Temple–Kato bounds from the top down for a quartic single well

(a) A particle on the line has H = −d²/dx² + V with V = x⁴ + x²/2 − x/4 (ħ²/2m = 1). E₀ < E₁ < … are its levels. Starting from a crude lower bound on E₂, enclose E₁ and then E₀.
(b) As in (a), with V = x⁴ + 2x² − x/4.
(c) As in (a), with V = x⁴ + 4x² − x/4.

Bounds are rounded outwards (lower ones down, upper ones up), and energy variances are rounded up. Gaps and percentages come from the rounded numbers as printed.

(a) The harmonic potential V₀ = 25x²/9 − 5x/27 has levels eₙ = (5/3)(2n + 1) − 1/324. Since
  V − V₀ + 7/5 = x⁴ − 41x²/18 − 7x/108 + 7/5 = (x² − 7/6)² + (1/18)(x − 7/12)² + 259/12960 ≥ 0
min–max gives E₂ ≥ 2699/324 − 7/5 = 11227/1620 > 34/5.

Write η for a state's mean energy and σ² for its variance. For χ = xφ with φ = e^(−x²), (H − 4)χ = (x⁵ − 7x³/2 − x²/4 + 2x)φ. Averaging over the normalized φ², x is Gaussian with mean 0 and variance 1/4, so ⟨x²⟩ = 1/4, ⟨x³⟩ = 0, ⟨x⁴⟩ = 3/16, ⟨x⁵⟩ = 0, ⟨x⁶⟩ = 15/64, ⟨x⁷⟩ = 0, ⟨x⁸⟩ = 105/256 and ⟨x¹⁰⟩ = 945/1024. Then
  ‖χ‖² = ⟨x²⟩ = 1/4
  (χ, (H − 4)χ) = ⟨x⁶ − 7x⁴/2 − x³/4 + 2x²⟩ = 15/64 − 21/32 + 1/2 = 5/64
  ‖(H − 4)χ‖² = ⟨x¹⁰ − 7x⁸ − x⁷/2 + 65x⁶/4 + 7x⁵/4 − 223x⁴/16 − x³ + 4x²⟩ = 945/1024 − 735/256 + 975/256 − 669/256 + 1 = 253/1024
so η₁ = 4 + (5/64)/(1/4) = 69/16 and σ₁² = (253/1024)/(1/4) − (5/16)² = 57/64. As (H − E₁)(H − 34/5) ≥ 0, E₁ ≥ 69/16 − (57/64)/(34/5 − 69/16) = 12591/3184 > 3.954.

Now E₁ ≥ 31/8 serves in Temple's inequality for the lowest level. For ψ = φ = e^(−7x²/8), (H − 1)ψ = (x⁴ − 41x²/16 − x/4 + 3/4)φ. Averaging over the normalized φ², x is Gaussian with mean 0 and variance 2/7, so ⟨x⟩ = 0, ⟨x²⟩ = 2/7, ⟨x³⟩ = 0, ⟨x⁴⟩ = 12/49, ⟨x⁵⟩ = 0, ⟨x⁶⟩ = 120/343 and ⟨x⁸⟩ = 240/343. Then
  (ψ, (H − 1)ψ) = ⟨x⁴ − 41x²/16 − x/4 + 3/4⟩ = 12/49 − 41/56 + 3/4 = 103/392
  ‖(H − 1)ψ‖² = ⟨x⁸ − 41x⁶/8 − x⁵/2 + 2065x⁴/256 + 41x³/32 − 121x²/32 − 3x/8 + 9/16⟩ = 240/343 − 615/343 + 885/448 − 121/112 + 9/16 = 7997/21952
so η = 1 + 103/392 = 495/392 and σ² = 7997/21952 − (103/392)² < 0.296. Thus E₀ ≥ 495/392 − 0.296/(31/8 − 495/392) > 1.149.

Since E₀ ≤ 495/392, also (H − 495/392)(H − E₁) ≥ 0, and χ gives Kato's E₁ ≤ 69/16 + (57/64)/(69/16 − 495/392) = 58717/12752 < 4.605.

So 1.149 ≤ E₀ ≤ 1.263, a gap of 9.0% of the zero-point energy (1.26). Numerically (uncertified) E₀ ≈ 1.2265. On the same scale the lower bound misses it by 6.2%, and the upper by 2.9%. The interval 3.954 ≤ E₁ ≤ 4.605, around the numerical 4.2352, is 22% of the numerical spacing.

(b) The harmonic potential V₀ = 4x² − 2x/5 has levels eₙ = 2(2n + 1) − 1/100. Since
  V − V₀ + 6/5 = x⁴ − 2x² + 3x/20 + 6/5 = (x² − 21/20)² + (1/10)(x + 3/4)² + 33/800 ≥ 0
min–max gives E₂ ≥ 999/100 − 6/5 = 879/100 > 26/3.

For χ = xφ with φ = e^(−x²), (H − 5)χ = (x⁵ − 2x³ − x²/4 + x)φ. Averaging over the normalized φ², x is Gaussian with mean 0 and variance 1/4, so ⟨x²⟩ = 1/4, ⟨x³⟩ = 0, ⟨x⁴⟩ = 3/16, ⟨x⁵⟩ = 0, ⟨x⁶⟩ = 15/64, ⟨x⁷⟩ = 0, ⟨x⁸⟩ = 105/256 and ⟨x¹⁰⟩ = 945/1024. Then
  ‖χ‖² = ⟨x²⟩ = 1/4
  (χ, (H − 5)χ) = ⟨x⁶ − 2x⁴ − x³/4 + x²⟩ = 15/64 − 3/8 + 1/4 = 7/64
  ‖(H − 5)χ‖² = ⟨x¹⁰ − 4x⁸ − x⁷/2 + 6x⁶ + x⁵ − 63x⁴/16 − x³/2 + x²⟩ = 945/1024 − 105/64 + 45/32 − 189/256 + 1/4 = 205/1024
so η₁ = 5 + (7/64)/(1/4) = 87/16 and σ₁² = (205/1024)/(1/4) − (7/16)² = 39/64. As (H − E₁)(H − 26/3) ≥ 0, E₁ ≥ 87/16 − (39/64)/(26/3 − 87/16) = 13017/2480 > 5.248.

Now E₁ ≥ 26/5 serves in Temple's inequality for the lowest level. For ψ = φ = e^(−x²), (H − 2)ψ = (x⁴ − 2x² − x/4)φ. With ⟨x⟩ = 0 as well,
  (ψ, (H − 2)ψ) = ⟨x⁴ − 2x² − x/4⟩ = 3/16 − 1/2 = −5/16
  ‖(H − 2)ψ‖² = ⟨x⁸ − 4x⁶ − x⁵/2 + 4x⁴ + x³ + x²/16⟩ = 105/256 − 15/16 + 3/4 + 1/64 = 61/256
so η = 2 − 5/16 = 27/16 and σ² = 61/256 − (5/16)² = 9/64. Thus E₀ ≥ 27/16 − (9/64)/(26/5 − 27/16) = 7407/4496 > 1.647.

Since E₀ ≤ 27/16, also (H − 27/16)(H − E₁) ≥ 0, and χ gives Kato's E₁ ≤ 87/16 + (39/64)/(87/16 − 27/16) = 28/5 = 5.6.

So 1.647 ≤ E₀ ≤ 1.688, a gap of 2.4% of the zero-point energy (1.68). Numerically (uncertified) E₀ ≈ 1.6734. On the same scale the lower bound misses it by 1.6%, and the upper by 0.87%. The interval 5.248 ≤ E₁ ≤ 5.600, around the numerical 5.4078, is 9.4% of the numerical spacing.

(c) The harmonic potential V₀ = 25x²/4 has levels eₙ = (5/2)(2n + 1). Since
  V − V₀ + 8/5 = x⁴ − 9x²/4 − x/4 + 8/5 = (x² − 7/6)² + (1/12)(x − 3/2)² + 37/720 ≥ 0
min–max gives E₂ ≥ 25/2 − 8/5 = 109/10.

For χ = xφ with φ = e^(−5x²/4), (H − 7)χ = (x⁵ − 9x³/4 − x²/4 + x/2)φ. Averaging over the normalized φ², x is Gaussian with mean 0 and variance 1/5, so ⟨x²⟩ = 1/5, ⟨x³⟩ = 0, ⟨x⁴⟩ = 3/25, ⟨x⁵⟩ = 0, ⟨x⁶⟩ = 3/25, ⟨x⁷⟩ = 0, ⟨x⁸⟩ = 21/125 and ⟨x¹⁰⟩ = 189/625. Then
  ‖χ‖² = ⟨x²⟩ = 1/5
  (χ, (H − 7)χ) = ⟨x⁶ − 9x⁴/4 − x³/4 + x²/2⟩ = 3/25 − 27/100 + 1/10 = −1/20
  ‖(H − 7)χ‖² = ⟨x¹⁰ − 9x⁸/2 − x⁷/2 + 97x⁶/16 + 9x⁵/8 − 35x⁴/16 − x³/4 + x²/4⟩ = 189/625 − 189/250 + 291/400 − 21/80 + 1/20 = 307/5000
so η₁ = 7 + (−1/20)/(1/5) = 27/4 and σ₁² = (307/5000)/(1/5) − (1/4)² = 489/2000. As (H − E₁)(H − 109/10) ≥ 0, E₁ ≥ 27/4 − (489/2000)/(109/10 − 27/4) = 13884/2075 > 6.6910.

Now E₁ ≥ 20/3 serves in Temple's inequality for the lowest level. For ψ = φ = e^(−7x²/6), (H − 2)ψ = (x⁴ − 13x²/9 − x/4 + 1/3)φ. Averaging over the normalized φ², x is Gaussian with mean 0 and variance 3/14, so ⟨x⟩ = 0, ⟨x²⟩ = 3/14, ⟨x³⟩ = 0, ⟨x⁴⟩ = 27/196, ⟨x⁵⟩ = 0, ⟨x⁶⟩ = 405/2744 and ⟨x⁸⟩ = 1215/5488. Then
  (ψ, (H − 2)ψ) = ⟨x⁴ − 13x²/9 − x/4 + 1/3⟩ = 27/196 − 13/42 + 1/3 = 95/588
  ‖(H − 2)ψ‖² = ⟨x⁸ − 26x⁶/9 − x⁵/2 + 223x⁴/81 + 13x³/18 − 389x²/432 − x/6 + 1/9⟩ = 1215/5488 − 585/1372 + 223/588 − 389/2016 + 1/9 = 3043/32928
so η = 2 + 95/588 = 1271/588 and σ² = 3043/32928 − (95/588)² < 0.0664. Thus E₀ ≥ 1271/588 − 0.0664/(20/3 − 1271/588) > 2.1468.

Since E₀ ≤ 1271/588, also (H − 1271/588)(H − E₁) ≥ 0, and χ gives Kato's E₁ ≤ 27/4 + (489/2000)/(27/4 − 1271/588) < 6.8033.

So 2.1468 ≤ E₀ ≤ 2.1616, a gap of 0.69% of the zero-point energy (2.16). Numerically (uncertified) E₀ ≈ 2.15585. On the same scale the lower bound misses it by 0.42%, and the upper by 0.27%. The interval 6.6910 ≤ E₁ ≤ 6.8033, around the numerical 6.73766, is 2.5% of the numerical spacing.